Is the ground state in a magnetic field rotationally symmetric?

(a) A particle in the plane has H = −∇² − BL + B²r²/4 + v, with L its angular momentum, B = 4 and v = r/4 + 1/r². Let E(m) be its lowest energy with L = m. Without a field the ground state has m = 0. Prove or refute that it still has.
(b) As in (a), with v = r/4 + 8/r².
(c) As in (a), with v = r/4 + 16/r².

Bounds are rounded outwards (lower ones down, upper ones up). Differences and percentages come from the rounded numbers as printed.

(a) For ψ = rᵐe^(imθ)f(r) with m ≥ 0, f is a radial function in 2m + 2 dimensions with V = v + B²r²/4 − mB, and E(−m) = E(m) + 2mB.

For m = 5, V = 4r² + r/4 − 20 + 1/r². Take f = φ = r⁴ e^(−6r), so that f′/φ = 4/r − 6. Averaging over the normalized φ², ⟨rⁿ⁺¹⟩/⟨rⁿ⟩ = (n + 20)/12, so ⟨1/r²⟩ = 8/19, ⟨1/r⟩ = 12/19, ⟨r⟩ = 5/3 and ⟨r²⟩ = 35/12. Then
  kinetic = ⟨36 − 48/r + 16/r²⟩ = 36 − 576/19 + 128/19 = 236/19
  potential = ⟨4r² + r/4 − 20 + 1/r²⟩ = 35/3 + 5/12 − 20 + 8/19 = −1709/228
and E(5) ≤ 236/19 − 1709/228 = 1123/228 < 4.93.

For m = 0, V = 4r² + r/4 + 1/r². For real W(r), integrating ‖ψ′ + Wψ‖² by parts gives H = A†A + U, with A = d/dr + W and U = V + div W − W², where div W = W′ + W/r (it is enough to treat ψ that vanish near r = 0). As A†A ≥ 0, E(0) ≥ inf U, and a number lies under U if the difference can be written with no negative term. With W = ar, U = (4 − a²)r² + r/4 + 2a + 1/r², and inf U is largest near a = 1.44. For W = r,
  div W = 2 and W² = r²
  U = 3r² + r/4 + 2 + 1/r²
  r²(U − 45/8) = 3r⁴ + r³/4 − 29r²/8 + 1 = (r − 3/4)²(3r² + 128r/27 + 16/9) + r³/108 + r²/48 ≥ 0
so E(0) ≥ 45/8 > 5.62.

So the claim is false. Uncertified, the levels for m = 0 to 5 are 8.234, 5.917, 5.249, 4.998, 4.882 and 4.823. The proved E(0) − E(5) ≥ 5.62 − 4.93 = 0.69 is 20% of the numerical difference.

(b) For m = 5, V = 4r² + r/4 − 20 + 8/r². Take f = φ = r⁵ e^(−6r), so that f′/φ = 5/r − 6. Averaging over the normalized φ², ⟨rⁿ⁺¹⟩/⟨rⁿ⟩ = (n + 22)/12, so ⟨1/r²⟩ = 12/35, ⟨1/r⟩ = 4/7, ⟨r⟩ = 11/6 and ⟨r²⟩ = 253/72. Then
  kinetic = ⟨36 − 60/r + 25/r²⟩ = 36 − 240/7 + 60/7 = 72/7
  potential = ⟨4r² + r/4 − 20 + 8/r²⟩ = 253/18 + 11/24 − 20 + 96/35 = −6913/2520
and E(5) ≤ 72/7 − 6913/2520 = 19007/2520 < 7.55.

For m = 0, V = 4r² + r/4 + 8/r². With W = ar, U = (4 − a²)r² + r/4 + 2a + 8/r², and inf U is largest near a = 0.674. For W = r,
  div W = 2 and W² = r²
  U = 3r² + r/4 + 2 + 8/r²
  r²(U − 379/32) = 3r⁴ + r³/4 − 315r²/32 + 8 = (r − 5/4)²(3r² + 31r/4 + 155/32) + 221/512 ≥ 0
so E(0) ≥ 379/32 > 11.84.

So the claim is false. Uncertified, the levels for m = 0 to 5 are 15.648, 12.342, 10.219, 8.882, 8.015 and 7.428. The proved E(0) − E(5) ≥ 11.84 − 7.55 = 4.29 is 52% of the numerical difference.

(c) For m = 5, V = 4r² + r/4 − 20 + 16/r². Take f = φ = r⁹ e^(−8r), so that f′/φ = 9/r − 8. Averaging over the normalized φ², ⟨rⁿ⁺¹⟩/⟨rⁿ⟩ = (n + 30)/16, so ⟨1/r²⟩ = 64/203, ⟨1/r⟩ = 16/29, ⟨r⟩ = 15/8 and ⟨r²⟩ = 465/128. Then
  kinetic = ⟨64 − 144/r + 81/r²⟩ = 64 − 2304/29 + 5184/203 = 2048/203
  potential = ⟨4r² + r/4 − 20 + 16/r²⟩ = 465/32 + 15/32 − 20 + 1024/203 = 9/203
and E(5) ≤ 2048/203 + 9/203 = 2057/203 < 10.14.

For m = 0, V = 4r² + r/4 + 16/r². With W = ar, U = (4 − a²)r² + r/4 + 2a + 16/r², and inf U is largest near a = 0.491. For W = r,
  div W = 2 and W² = r²
  U = 3r² + r/4 + 2 + 16/r²
  r²(U − 143/9) = 3r⁴ + r³/4 − 125r²/9 + 16 = (r − 3/2)²(3r² + 37r/4 + 64/9) + 25r/48 ≥ 0
so E(0) ≥ 143/9 > 15.88.

So the claim is false. Uncertified, the levels for m = 0 to 5 are 20.385, 16.882, 14.292, 12.423, 11.074 and 10.084. The proved E(0) − E(5) ≥ 15.88 − 10.14 = 5.74 is 56% of the numerical difference.